Lowest energy at 2 flux quanta per cell in a hexagonal lattice with plane group p6mm

A spinless charge in the infinite plane has H = (−i∇ − A)² + V, with

V = 0.1 C₁ + 0.1 C₂
C₁ = cos(2x − y) + cos(x − 2y) + cos(x + y)
C₂ = cos 2x + cos 2y + cos(2x − 2y)

The coordinates are the phases bᵢ·r of the cell's reciprocal basis, so ∇² = ∂x² + ∂x∂y + ∂y², with energies in units of ħ²b₁²/2m. Reciprocal vectors G = (h, j) have integer entries, and |G|² = h² + hj + j². Lengths are in units of 1/b₁. The field B = curl A is uniform, and B times the cell's area is 2π × 2. Bound the bottom E₀ of the spectrum.

Bounds are rounded outwards (lower ones down, upper ones up) unless marked ≈, and the factors exp(−X/2) and √(1 − exp(−X)) below are rounded up. Percentages come from the printed numbers.

The cell's area is 4π²/√0.75, so B ≈ 0.2756644, and without V the Landau levels are (2n + 1)B. Term by term V ≥ −(0.1×3 + 0.1×3) = −0.6, and subdividing the cell proves V ≥ v = −0.251. Hence E₀ ≥ B + v ≥ 0.0246. By the diamagnetic inequality, E₀ is also at least its value with no field, which plane waves put above −0.0086. To mix the two, let K = (−i∇ − A)² ≥ B and write H = 0.8K + (0.2K + V). The bracket is at least the bottom of −0.2∇² + V, which plane waves put above −0.0393. So E₀ ≥ 0.8B − 0.0393 ≥ 0.1812, better than either.

Let P project on the lowest Landau level. It turns a wave exp(iG·r) into exp(−X/2) times a unitary, with X = |G|²/2B. These are the waves of V and V²:

wave | G² | sum of coefficients' sizes ≤ | X | exp(−X/2) ≤
C₁ | 3 | 3 | 5.44 | 0.066
C₂ | 4 | 3 | 7.26 | 0.027
C₃ = cos x + cos y + cos(x − y) | 1 | 3 | 1.814 | 0.404
C₄ = cos(3x − 2y) + cos(3x − y) + cos(2x − 3y) + cos(2x + y) + cos(x − 3y) + cos(x + 2y) | 7 | 6 | 12.7 | 0.002
C₅ = cos 3x + cos 3y + cos(3x − 3y) | 9 | 3 | 16.3 | 0.001
C₆ = cos(4x − 2y) + cos(2x − 4y) + cos(2x + 2y) | 12 | 3 | 21.8 | 0.001
C₇ = cos(4x − 3y) + cos(4x − y) + cos(3x − 4y) + cos(3x + y) + cos(x − 4y) + cos(x + 3y) | 13 | 6 | 23.6 | 0.001
C₈ = cos 4x + cos 4y + cos(4x − 4y) | 16 | 3 | 29.0 | 0.001

So ‖PVP‖ ≤ 0.3×0.066 + 0.3×0.027 = 0.0279. Each wave leaks out of the level with amplitude √(1 − exp(−X)), so the squared coupling to higher levels is at most (0.3×0.998 + 0.3×1)² ≤ 0.3593. It's also at most ‖PV²P‖, and
V² = 0.03 + 0.01 C₁ + 0.01 C₂ + 0.02 C₃ + 0.01 C₄ + 0.01 C₅ + 0.015 C₆ + 0.01 C₇ + 0.005 C₈
makes that at most 0.03 + 0.03×0.066 + 0.03×0.027 + 0.06×0.404 + 0.06×0.002 + 0.03×0.001 + 0.045×0.001 + 0.06×0.001 + 0.015×0.001 ≤ 0.0573. The two blocks of H are at least B − 0.0279 ≥ 0.24776 and 3B + v ≥ 0.57599. The 2×2 matrix with that diagonal and squared coupling 0.0573 gives E₀ ≥ 0.1216, which is no improvement. From above, the level's Gaussian state damps each wave by exp(−X). Centred at (0, 2/3)π, where C₁ ≈ −1.50 and C₂ ≈ 0, it gives E₀ ≤ 0.2751.

The unitaries for (1, 0) and (0, 1) commute up to exp(±2πi × 1/2), so they reduce to 2×2 clock and shift matrices, times phases exp(iθ₁) and exp(iθ₂). Now let P keep N levels. At each θ, Ritz's method gives an upper bound. Any E < (2N + 1)B + v is a lower one if no eigenvalue falls below it on subtracting [PV²P − (PVP)²]/[(2N + 1)B + v − E] (Schur). The best state's energy is stationary in θ, so a grid of half-spacing δ misses it by at most ½Σ|V(G)|(|h| + |j|)²δ² ≈ 2.30δ², an allowance that the lower bounds include.

N | (2N + 1)B + v | E₀ ≥ | E₀ ≤ | width/(B − E₀) | allowance for θ | time
1 | 0.58 | 0.1640 | 0.2603 | 407% | 0.0019 | 1.5 s
2 | 1.13 | 0.2220 | 0.2603 | 162% | 0.0019 | 1.8 s
4 | 2.23 | 0.2453 | 0.2551 | 41% | 0.0019 | 2.0 s
8 | 4.44 | 0.2513 | 0.2551 | 16% | 2.4×10⁻⁵ | 5.7 s
32 | 17.67 | 0.251972 | 0.251997 | 0.11% | 2.4×10⁻⁵ | 26 s

So 0.251972 ≤ E₀ ≤ 0.251997, and the lattice lowers the energy by between 0.023667 and 0.023693. The table's percentages take B − E₀ as 0.023667. At other fields:

flux quanta | B | E₀ | B − E₀
0 | 0 | [−0.0086, −0.0085] | [0.0085, 0.0086]
1 | 0.13783 | [0.1182, 0.1262] | [0.0116, 0.0197]
2 | 0.2756644 | [0.251972, 0.251997] | [0.023667, 0.023693]
4 | 0.55133 | [0.4864, 0.4870] | [0.0643, 0.0650]